Blume–Capel model on the centred rectangular lattice, with J₁, J₃, h and D

The infinite centred rectangular lattice consists of the integer points (x, y) with x + y even, with metric R² = x² + 2y². Each site has a spin S = 0 or ±1, and H = Σ J SᵢSⱼ + Σ D Sᵢ² − Σ h Sᵢ, counting each pair once, with couplings labelled by symmetry class.

class | R² | example | pairs per site
1 | 3 | (0,0) to (1,1) | 2
3 | 8 | (0,0) to (0,2) | 1

Bound the ground-state energy per site, E₀, for (J₁, J₃, h, D) = (6, 3, 28, 3), (6, 6, 2, 5), (20, 10, 39, 21), (6, 2, 17, 5), (5, 4, 3, 4), (−3, −2, 1, 3) and (4, 4, 6, −1).

With spatial averages M = ⟨S⟩, Q = ⟨S²⟩ and C = ⟨SᵢSⱼ⟩, the energy per site is E = 2J₁C₁ + J₃C₃ − hM + DQ. An inequality that holds in every state of a small cluster can be averaged over all the cluster's symmetry images. That makes it a linear constraint on these moments in any configuration, periodic or not. Below, a, b, c, … are the values on a cluster's sites, in order, and brackets give the classes of their pairs. Each step adds a constraint that the last optimum violates, and minimizes E again. The steps were picked from a wider search, with the final certificate known.

For (6, 3, 28, 3), E = −28M + 3Q + 12C₁ + 3C₃. Term by term, E ≥ −43 at the moments (M, Q, C₁, C₃) = (1, 0, −1, −1).
On the site a (0,0), the integer N = a has ⟨N⟩ = M and ⟨N²⟩ = Q, so N(N−1) ≥ 0 gives L₁ = −M + Q ≥ 0. It was −1 at the last optimum; now linear programming gives E ≥ −40 at (1, 1, −1, −1).
On (0,0), (1,1) [in class 1], (a+b−1)(a+b−2) ≥ 0 gives L₂ = 1 − 3M + Q + C₁ ≥ 0. It was −2; now E ≥ −64/3 at (1/3, 1, −1, −1).
On the sites of L₂, (a+b)(a+b−1) ≥ 0 gives L₃ = −M + Q + C₁ ≥ 0. It was −1/3; now E ≥ −20 at (1/2, 1, −1/2, −1).
On (0,0), (0,2) [in class 3], (a+b−1)(a+b−2) ≥ 0 gives L₄ = 1 − 3M + Q + C₃ ≥ 0. It was −1/2; now E ≥ −37/2 at (1/2, 1, −1/2, −1/2).
On the sites of L₂, −a − b + ab ≥ −1 in all 3² states, so L₅ = 1 − 2M + C₁ ≥ 0. It was −1/2; now E ≥ −55/4 at (1/4, 3/4, −1/2, −1).
On the sites of L₄, −a − b + ab ≥ −1 in all 3² states, so L₆ = 1 − 2M + C₃ ≥ 0. It was −1/2; now E ≥ −25/2 at (1/2, 1/2, 0, 0).
On the triangle a (0,0), b (1,1), c (0,2) [ab, bc in class 1; ac in 3], (a+b+c−1)(a+b+c−2) ≥ 0 gives L₇ = 2 − 9M + 3Q + 4C₁ + 2C₃ ≥ 0. It was −1; now E ≥ −35/3 at (2/3, 2/3, 1/3, 1/3).
The certificate is E + 35/3 = (1/2)L₁ + (26/3)L₅ + (4/3)L₆ + (5/6)L₇, in which no term is negative. From above, a search of periodic cells suggests S = 0 where y ≡ 0 mod 3; otherwise S = +1 (3-site cell). Per cell SᵢSⱼ sums to 2 over 6 and 1 over 3 pairs, which matches the optimum, so E₀ = −35/3.
Relative to the ordering energy (a uniformly random configuration’s energy minus this one’s), 2 + 35/3 = 41/3, the gap went 229%, 207%, 71%, 61%, 50%, 15%, 6.1%, 0, and dropping one constraint reopens it to 23% (L₅), 2.4% (L₆) or 6.1% (L₇). Dropping just L₁ costs nothing. For general couplings the multipliers are (h + D − 4J₁ − 2J₃)/2 on L₁, (2h − 2J₁ − 4J₃ − 2D)/3 on L₅, (J₃ + h − 4J₁ − D)/3 on L₆ and (4J₁ + 2J₃ − h + D)/6 on L₇. Varying h alone, the proof holds for 27 ≤ h ≤ 33. Below 27 the structure is beaten by S = −1 where y ≡ 0 mod 3; otherwise S = +1 (3-site cell), with moments (1/3, 1, −1/3, −1/3). Above 33 it is beaten by S = +1 everywhere, with moments (1, 1, 1, 1).

For (6, 6, 2, 5), E = −2M + 5Q + 12C₁ + 6C₃. With L₁ to L₇, E ≥ −16 at (−1, 0, −1, −1).
On the sites of L₂, (a+b)(a+b+1) ≥ 0 gives L₈ = M + Q + C₁ ≥ 0. It was −2; now E ≥ −155/13 at (−1/13, 1, −12/13, −1).
On the sites of L₇, (a+b+c)(a+b+c−1) ≥ 0 gives L₉ = −3M + 3Q + 4C₁ + 2C₃ ≥ 0. It was −32/13; now E ≥ −7 at (−3/7, 1, −4/7, −1).
On the sites of L₇, (a+b+c)(a+b+c+1) ≥ 0 gives L₁₀ = 3M + 3Q + 4C₁ + 2C₃ ≥ 0. It was −18/7; now E ≥ −4 at (0, 1, −1, 1/2).
On the sites of L₇, ab + ac + bc ≥ −1 in all 3³ states, so L₁₁ = 1 + 2C₁ + C₃ ≥ 0. It was −1/2; now E ≥ −8/3 at (0, 2/3, −2/3, 1/3).
The certificate is E + 8/3 = (7/6)L₉ + (1/2)L₁₀ + (8/3)L₁₁. Take S = −1 where y ≡ 0 mod 3; S = +1 for 2; otherwise S = 0 (3-site cell). Per cell SᵢSⱼ sums to −2 over 6 and −1 over 3 pairs, and the moments are (0, 2/3, −1/3, −1/3), so E₀ = −8/3.
Relative to the ordering energy, 10/3 + 8/3 = 6, the gap went 222%, 154%, 72%, 22%, 0, and dropping one constraint reopens it to 19% (L₉), 17% (L₁₀) or 22% (L₁₁). The simpler choice of S = −1 where x ≡ 0 mod 2; otherwise S = +1 (2-site cell) has moments (0, 1, −1, 1), so the certificate's nonzero terms are L₉ = 1 and L₁₀ = 1, and it lies (7/6)·1 + (1/2)·1 = 5/3 above the lower bound.

For (20, 10, 39, 21), E = −39M + 21Q + 40C₁ + 10C₃. With L₁ to L₁₁, E ≥ −37/3 at (1/6, 5/6, −2/3, 1/3).
On the sites of L₇, (a+2b+c)(a+2b+c−1) ≥ 0 gives L₁₂ = −2M + 3Q + 4C₁ + C₃ ≥ 0. It was −1/6; now E ≥ −58/5 at (1/5, 13/15, −3/5, 1/5).
On the sites of L₇, −a − 2b − c + 2b² + 2ab + ac + 2bc ≥ −1 in all 3³ states, so L₁₃ = 1 − 4M + 2Q + 4C₁ + C₃ ≥ 0. It was −4/15; now E ≥ −46/5 at (1/5, 3/5, −2/5, 1/5).
The certificate is E + 46/5 = (4/5)L₃ + (1/5)L₉ + (2/5)L₁₂ + (46/5)L₁₃. Take S = −1 where y ≡ 0 mod 5; S = +1 for 1, 4; otherwise S = 0 (5-site cell). Per cell SᵢSⱼ sums to −4 over 10 and 1 over 5 pairs, which matches the optimum, so E₀ = −46/5.
Relative to the ordering energy, 14 + 46/5 = 116/5, the gap went 14%, 10%, 0, and dropping one constraint reopens it to 0.57% (L₃), 0.31% (L₉), 0.57% (L₁₂) or 10% (L₁₃). As C₁ = −2/5 − (7/5)L₃ − (3/5)L₉ + (4/5)L₁₂ + (2/5)L₁₃, any configuration within ε of E₀ has −2/5 − 3ε ≤ C₁ ≤ −2/5 + 2ε.

For (6, 2, 17, 5), E = −17M + 5Q + 12C₁ + 2C₃. With L₁ to L₁₃, E ≥ −23/4 at (3/8, 5/8, −1/4, 1/4).
On the sites of L₇, −3a − 5b − 3c + a² + 3b² + c² + 4ab + 2ac + 4bc ≥ −2 in all 3³ states, so L₁₄ = 2 − 11M + 5Q + 8C₁ + 2C₃ ≥ 0. It was −1/2; now E ≥ −11/2 at (1/4, 3/4, −1/2, 1/2).
The certificate is E + 11/2 = (1/2)L₃ + (7/2)L₅ + L₁₃ + (1/2)L₁₄. Take S = −1 at (0,0); S = 0 at (0,2); otherwise S = +1, with periods (2,2), (2,−2) (4-site cell). Per cell SᵢSⱼ sums to −4 over 8 and 2 over 4 pairs, which matches the optimum, so E₀ = −11/2.
Relative to the ordering energy, 10/3 + 11/2 = 53/6, the gap went 2.8%, 0, and dropping one constraint reopens it to 1.1% (L₃), 14% (L₅), 2.1% (L₁₃) or 2.8% (L₁₄). For general couplings the multipliers are (4J₁ − 10J₃ − h + 3D)/4 on L₃, (4J₁ − 6J₃ + h − 3D)/4 on L₅, (4J₁ − h − D)/2 on L₁₃ and (2J₃ + h + D − 4J₁)/4 on L₁₄. Varying h alone, the proof holds for 15 ≤ h ≤ 19. Below 15 the structure is beaten by S = −1 where x ≡ 0 mod 2; otherwise S = +1 (2-site cell), with moments (0, 1, −1, 1). Above 19 it is beaten by S = +1 where x ≡ 0 mod 2; otherwise S = 0 (2-site cell), with moments (1/2, 1/2, 0, 1/2).

For (5, 4, 3, 4), E = −3M + 4Q + 10C₁ + 4C₃. With L₁ to L₁₄, E ≥ −7/3 at (1/9, 7/9, −5/9, 1/9).
On a (0,−4), b (1,−3), c (0,−2), d (1,−1), e (0,0), f (1,1), g (0,2), k (1,3), l (0,4), add these lines, whose means follow the arrows:
  −(a + l) − 2(b + c + d + e + f + g + k) → −16M
  2(b² + c² + d² + e² + f² + g² + k²) → 14Q
  4(bc + cd + de + ef + fg + gk) + 2(ab + kl) → 28C₁
  2(bd + df + fk) + ac + ce + eg + gl → 10C₃
Over 3⁹ states the least sum is −4, so L₁₅ = 2 − 8M + 7Q + 14C₁ + 5C₃ ≥ 0. It was −2/3; now E ≥ −11/5 at (−1/15, 11/15, −2/3, 1/3).
On the sites of L₇, a² + 2b² + c² + 3ab + 2ac + 3bc ≥ 0 in all 3³ states, so L₁₆ = 2Q + 3C₁ + C₃ ≥ 0. It was −1/5; now E ≥ −19/9 at (1/27, 19/27, −11/27, −5/27).
The certificate is E + 19/9 = (1/9)L₉ + (13/9)L₁₁ + (1/3)L₁₅ + (2/3)L₁₆. Take S = −1 where x ≡ 0 mod 2; otherwise S = +1 (2-site cell). Per cell SᵢSⱼ sums to −4 over 4 and 2 over 2 pairs, and the moments are (0, 1, −1, 1), so −19/9 ≤ E₀ ≤ −2. The gap, (1/9)·1 = 1/9, comes from L₉ = 1. The search did not close it.
Relative to the ordering energy, 8/3 + 2 = 14/3, the gap went 7.1%, 4.3%, 2.4%, and dropping one constraint widens it to 3.1% (L₉), 16% (L₁₁), 7.1% (L₁₅) or 4.3% (L₁₆). The simpler choice of S = +1 everywhere has moments (1, 1, 1, 1), so the certificate's nonzero terms are L₉ = 6, L₁₁ = 4, L₁₅ = 20 and L₁₆ = 6, and it lies (1/9)·6 + (13/9)·4 + (1/3)·20 + (2/3)·6 = 154/9 above the lower bound.

For (−3, −2, 1, 3), E = −M + 3Q − 6C₁ − 2C₃. With L₁ to L₁₆, E ≥ −8 at (0, 0, 1, 1).
On the sites of L₄, (a−b)(a−b−1) ≥ 0 gives L₁₇ = Q − C₃ ≥ 0. It was −1; now E ≥ −6 at (1, 1, 1, 1).
The certificate is E + 6 = L₁ + 2L₁₇ + 6(1 − C₁). Take S = +1 everywhere. Per cell SᵢSⱼ sums to 2 over 2 and 1 over 1 pairs, which matches the optimum, so E₀ = −6.
Relative to the ordering energy, 2 + 6 = 8, the gap went 25%, 0, and dropping one constraint reopens it to 4.2% (L₁) or 25% (L₁₇). For general couplings the multipliers are h on L₁, D − h on L₁₇, −2J₁ on (1 − C₁) and h − J₃ − D on (1 − C₃). Varying h alone, the proof holds for 1 ≤ h ≤ 3.

For (4, 4, 6, −1), E = −6M − Q + 8C₁ + 4C₃. With L₁ to L₁₇, E ≥ −7 at (1/3, 1, −1/3, −1/3).
The certificate is E + 7 = 2L₅ + L₆ + 3L₁₁ + (1 − Q). Take S = −1 where y ≡ 0 mod 3; otherwise S = +1 (3-site cell). Per cell SᵢSⱼ sums to −2 over 6 and −1 over 3 pairs, which matches the optimum, so E₀ = −7.
As M = 1/3 − (1/3)L₅ − (1/6)L₆ + (1/6)L₁₁, any configuration within ε of E₀ has 1/3 − (1/6)ε ≤ M ≤ 1/3 + (1/18)ε.

The searches whose results were kept took 0.4 s.